A Delsarte–Yudin test of the axes through a regular simplex with 23 vertices as a ground state of 1/r² on ℝP²¹

N = 23 undirected axes in ℝ²² act as classical particles. Two at an angle θ have the distance r = sin θ. The energy E sums 1/r² over all 253 pairs, and E₀ is its minimum. The candidate is the axes through the vectors in ℝ²³ with 1 entry 22 and 22 entries −1, normalized, in the hyperplane of zero sum.

Bounds are rounded outwards (lower ones down, upper ones up).

Each has squared length 506. Moving j of the positive entries, in C(1, j) C(22, j) ways, lowers the dot product by 529j, so the inner product of the unit vectors is 1 − (23/22)j. For axes these inner products are squared.

With t = cos²θ, a pair has f(t) = 1/(1 − t). The zonal polynomials of ℝP²¹ are P₁ = (22t − 1)/21, P₂ = (208t² − 48t + 1)/161, P₃ = (1456t³ − 728t² + 78t − 1)/805, … Decimals are calculated from unrounded values, and then rounded.
t | partners n | f | P₁ | P₂ | P₃
1/484 | 22 | 484/483 | −1/22 | 82/14641 | −0.0010459
So E/N = ½ Σ n f = 5324/483. The candidate's structure factors S_k = 1 + Σ n P_k are S₁ = 0, S₂ = 1495/1331, S₃ = 0.97699, so it's a 1-design. Any configuration's S_k are sums of squares, and for h = Σ c_k P_k,
2E/N = 23c₀ − h(1) + Σ n (f − h) + Σ_(k≥1) c_k S_k.
A bound needs h ≤ f and c₁, c₂, … ≥ 0.

Equality needs h to touch f at the candidate's value of t, tangentially. That takes degree 1, which the design's strength covers. At t = 1/484, f = 484/483 and f′ = 234256/233289, so the tangent is h = 3872/3703 + (10648/11109) P₁. The slack f − h = (234256/233289)(t − 1/484)²/(1 − t) is nonnegative on [0, 1).

Hence E₀/N ≥ (23c₀ − h(1))/2 = (23 × 3872/3703 − 968/483)/2. Both slack sums vanish exactly on the candidate, so it is a ground state, and 11.022774 ≤ E₀/N ≤ 11.022775. Newton's products have no negative coefficient on P₁, P₂, …, so the proof works for every f with nonnegative derivatives: the candidate is universally optimal in Cohn and Kumar's sense.